Sums of squares for a spin-½ chain with XIZ, ZIX, XYY, YYX and X terms

Each site n ∈ ℤ has a spin ½, with Pauli matrices Xₙ, Yₙ, Zₙ, and

H = Σₙ [−XₙZₙ₊₂ − ZₙXₙ₊₂ + XₙYₙ₊₁Yₙ₊₂ + YₙYₙ₊₁Xₙ₊₂ + Xₙ].

Bound the ground-state energy per site, e, by writing H as a constant plus squares.

Bounds are rounded outwards (lower ones down, upper ones up), but values after ≈ are rounded to the nearest. Gaps come from the printed numbers.

Term by term, e ≥ −5. Anticommuting terms do better, with a term shared among its translates where that helps: (−X₁Z₃ + 0.5X₁Y₂Y₃ + 0.5X₂Y₃Y₄ + X₃)² = 2.5 and (−0.5Z₁X₃ + (1/3)Y₁Y₂X₃ + (1/3)Y₂Y₃X₄ − 0.5Z₃X₅ + (1/3)Y₃Y₄X₅)² = 5/6, so e ≥ −√2.5 − √(5/6) ≥ −2.495.

A square A†A has a nonnegative mean, and a Pauli string's lies in [−1, 1]. Write ≃ for equality once summed over translates.
A = 7 + 3X₃ + Z₃ − Y₂Y₃ − 3X₁Z₃ − 2X₃Z₅ + 2X₁Y₂Y₃ + 2X₂Y₃Y₄ + X₃Y₄Y₅ has A†A = 82 − 10X₁ + 42X₃ + 14Z₃ − 12Z₅ − 14Y₂Y₃ + 6Y₄Y₅ − 42X₁Z₃ − 28X₃Z₅ + 28X₁Y₂Y₃ + 28X₂Y₃Y₄ + 14X₃Y₄Y₅ ≃ 82 + 32X₁ + 2Z₁ − 8Y₁Y₂ − 70X₁Z₃ + 70X₁Y₂Y₃.
B = 12 + 2iY₁ + 6X₃ + 2Z₃ + iZ₁Y₂ + X₁X₃ − 5Z₁X₃ − 5Z₃X₅ + 3Y₁Y₂X₃ + 4Y₂Y₃X₄ + 4Y₃Y₄X₅ has B†B = 281 + 12X₁ − 60Z₁ + 144X₃ + 48Z₃ − 20X₅ + 36Y₁Y₂ − 2X₁X₃ − 124Z₁X₃ − 120Z₃X₅ + 74Y₁Y₂X₃ + 96Y₂Y₃X₄ + 96Y₃Y₄X₅ ≃ 281 + 136X₁ − 12Z₁ + 36Y₁Y₂ − 2X₁X₃ − 244Z₁X₃ + 266Y₁Y₂X₃.
The summand of H is then ≃ (1/70) A†A + (1/266) B†B − 2963/1330 + (3/95) X₁ + (11/665) Z₁ − (2/95) Y₁Y₂ + (1/133) X₁X₃ − (11/133) Z₁X₃, so e ≥ −635/266 ≈ −2.3872, after subtracting the sizes of the leftover strings.

Matrix-product states of bond dimension χ give e ≤ −2.093 (χ = 2), −2.172 (χ = 4) and −2.175 (χ = 8 to 32). From its unrounded means, the best has ⟨A†A⟩ = 5.0 and ⟨B†B⟩ = 14. With their weights these contribute 0.071 + 0.053 = 0.124 to its excess of about 0.212 over −635/266, and the leftover strings the rest. The best product state found has −1.782, which puts the correlation energy at about 0.393. Gaps to −2.175 below are fractions of that.

A semidefinite program finds the best squares built from all strings, of limited length, in a window of sites, with leftover terms of H bounded by their size:

most factors | most sites spanned | window | strings | e ≥ | gap | time
1 | 1 | 4 | 13 | −4.237 | 525% | 0.02 s
1 | 1 | 12 | 37 | −4.186 | 512% | 0.02 s
2 | 2 | 4 | 40 | −2.567 | 99.7% | 0.03 s
2 | 2 | 10 | 112 | −2.425 | 64% | 0.3 s
2 | 3 | 6 | 100 | −2.221 | 12% | 0.2 s
3 | 3 | 4 | 112 | −2.522 | 88% | 0.2 s
3 | 3 | 6 | 208 | −2.196 | 5.3% | 3 s
2 | 3 | 10 | 184 | −2.202 | 6.9% | 2 s

So −2.196 ≤ e ≤ −2.175. The lower bound comes from the row (3, 3, 6), by a separate certificate that is not printed. The row (2, 3, 6) falls from −2.221 to −2.282 when the squares may not use Yₙ anywhere, −2.246 without ZₙZₙ₊₂, −2.243 without Zₙ, −2.242 without XₙXₙ₊₂, −2.231 without XₙYₙ₊₁, −2.231 without YₙXₙ₊₁, −2.228 without XₙXₙ₊₁ and −2.226 without Xₙ. Other strings, which it uses no more than these, were not tested.

uncertified mean | best row's optimum | trial state
XₙZₙ₊₂ | 0.499 | 0.478
ZₙXₙ₊₂ | 0.499 | 0.478
XₙYₙ₊₁Yₙ₊₂ | −0.265 | −0.261
YₙYₙ₊₁Xₙ₊₂ | −0.265 | −0.261
Xₙ | −0.667 | −0.696
Zₙ | −0.469 | −0.486
YₙYₙ₊₁ | 0.250 | 0.251
XₙXₙ₊₂ | 0.372 | 0.416